Bounds on the addition energy of a 12-site piece of the square lattice in the extended Hubbard model

The sites, with one orbital each, lie on a square grid:

 1   2   3   4
 5   6   7   8
 9  10  11  12

The 17 nearest-neighbour bonds are 1–2–3–4, 5–6–7–8, 9–10–11–12, 1–5, 2–6, 3–7, 4–8, 5–9, 6–10, 7–11 and 8–12. The Hamiltonian is H = −t Σ hᵢⱼ + U Σ nᵢ↑nᵢ↓ + V Σ (nᵢ − 1)(nⱼ − 1), where hᵢⱼ = Σσ (c†ᵢσ cⱼσ + h.c.) hops along a bond. Here t = 1, U = 3 and V = 1 on the bonds, so energies are in units of t.

E(N) is the lowest energy of this finite lattice model with N electrons and any spin. We bound Δ = E(12) + E(10) − 2E(11).

Bounds are rounded outwards (lower ones down, upper ones up). Differences and percentages come from the printed numbers.

The one-electron levels are ±3.0322, ±2.0322, ±1.6180, ±0.7962, ±0.6180 and ±0.2038, so 11 free electrons leave an open shell, with one in the orbital at −0.2038. Site by site, the frontier orbital is (0.19, 0.30, 0.30, 0.19, −0.26, −0.43, −0.43, −0.26, 0.19, 0.30, 0.30, 0.19) at −0.2038. The interaction alone is least for occupations such as 102002021020, 202002021020 and 111111111111, with 10, 11 and 12 electrons.

energy | N = 10 | N = 11 | N = 12 | second difference
free electrons | −16.1932 | −16.3970 | −16.6008 | 0.0000
least interaction energy | −1 | 0 | 0 | −1
best determinant found (upper bounds) | −11.671 | −11.150 | −10.300 | 0.329
Lanczos vector (upper bounds) | −12.539 | −12.160 | −11.265 | 0.516

The Lanczos vectors have spins 0, 1/2 and 0. To prove Δ > 0, lower bounds on E(10) and E(12) must add up to more than 2×(−12.160) = −24.320. For each N we minimize ⟨H⟩ over moments for which ⟨A†B⟩ is a positive semidefinite matrix and ⟨A†(Σnᵢ − N)⟩ = 0, averaging over the four permutations of the sites that preserve H, and verify the dual solution in interval arithmetic. For N = 11 every multiplet has a member with total Sᶻ = ½, so that is fixed too. Rung 0 draws A and B from 1, cᵢσ, nᵢ, nᵢ↑nᵢ↓, cᵢ↑cᵢ↓ and the spins Sᵢ, and each later rung adds a family, all together with adjoints, spin-rotated images and i ↔ j.

rung | added | most moments | seconds | E(10) ≥ | E(11) ≥ | E(12) ≥ | Δ ≥ | Δ ≤
0 | – | 274 | 0.3 | −18.171 | −17.694 | −16.693 | −10.544 | 11.584
1 | nᵢ↓cᵢ↑ on the 12 sites | 390 | 0.4 | −17.820 | −17.299 | −16.284 | −9.784 | 10.794
2 | c†ᵢσ cⱼσ′ and cᵢσ cⱼσ′ on the 17 bonds | 1390 | 3.9 | −15.181 | −14.640 | −13.722 | −4.583 | 5.476
3 | Sᶻᵢcⱼ↑ + S⁻ᵢcⱼ↓ on the 17 bonds | 1970 | 7.4 | −14.855 | −14.290 | −13.294 | −3.829 | 4.776
4 | nᵢcⱼ↑ on the 17 bonds | 2984 | 24 | −13.912 | −13.383 | −12.338 | −1.930 | 2.962
5 | c†ⱼ↓cᵢ↑cᵢ↓ on the 17 bonds | 4386 | 57 | −13.711 | −13.153 | −12.084 | −1.475 | 2.502

No rung decides the sign of Δ, which the trial states put at 0.516. The last brackets on the three energies are 1.172, 0.993 and 0.819 wide, which makes that on Δ 3.977 wide, or 771% of the trial states' |Δ|.

Rung 4 gives these bounds when it is told less about the sector.

rung 4 with | E(10) ≥ | E(11) ≥ | E(12) ≥ | Δ ≥ | Δ ≤
no condition on Sᶻ | −13.912 | −13.458 | −12.338 | −1.930 | 3.112
only ⟨Σnᵢ⟩ = N | −13.924 | −13.469 | −12.346 | −1.950 | 3.134

These are some of the last rung's uncertified moments, with the symmetry-averaged trial states' in brackets.

moment | N = 10 | N = 11 | N = 12
⟨n₁⟩ | 0.795 (0.839) | 0.902 (0.933) | 1.000 (1.000)
⟨n₂⟩ | 0.852 (0.845) | 0.925 (0.921) | 1.000 (1.000)
⟨n₅⟩ | 0.883 (0.877) | 0.937 (0.922) | 1.000 (1.000)
⟨n₆⟩ | 0.824 (0.755) | 0.909 (0.870) | 1.000 (1.000)
Σ⟨nᵢ↑nᵢ↓⟩ | 1.411 (1.492) | 1.790 (1.890) | 2.279 (2.316)

Around other electron numbers, rung 3 gives:

N | E(N) ≥ | E(N) ≤ | Δ ≥ | trial Δ | Δ ≤
7 | −12.315 | −10.833 | – | – | –
8 | −13.892 | −12.008 | −2.907 | 0.644 | 4.412
9 | −14.608 | −12.539 | −3.669 | 0.531 | 4.669
10 | −14.855 | −12.539 | −3.820 | 0.379 | 5.011
11 | −14.290 | −12.160 | −3.829 | 0.516 | 4.776
12 | −13.294 | −11.265 | −3.050 | 1.210 | 5.268
13 | −11.290 | −9.160 | −3.829 | 0.516 | 4.776
14 | −8.855 | −6.539 | −3.820 | 0.379 | 5.011
15 | −5.608 | −3.539 | – | – | –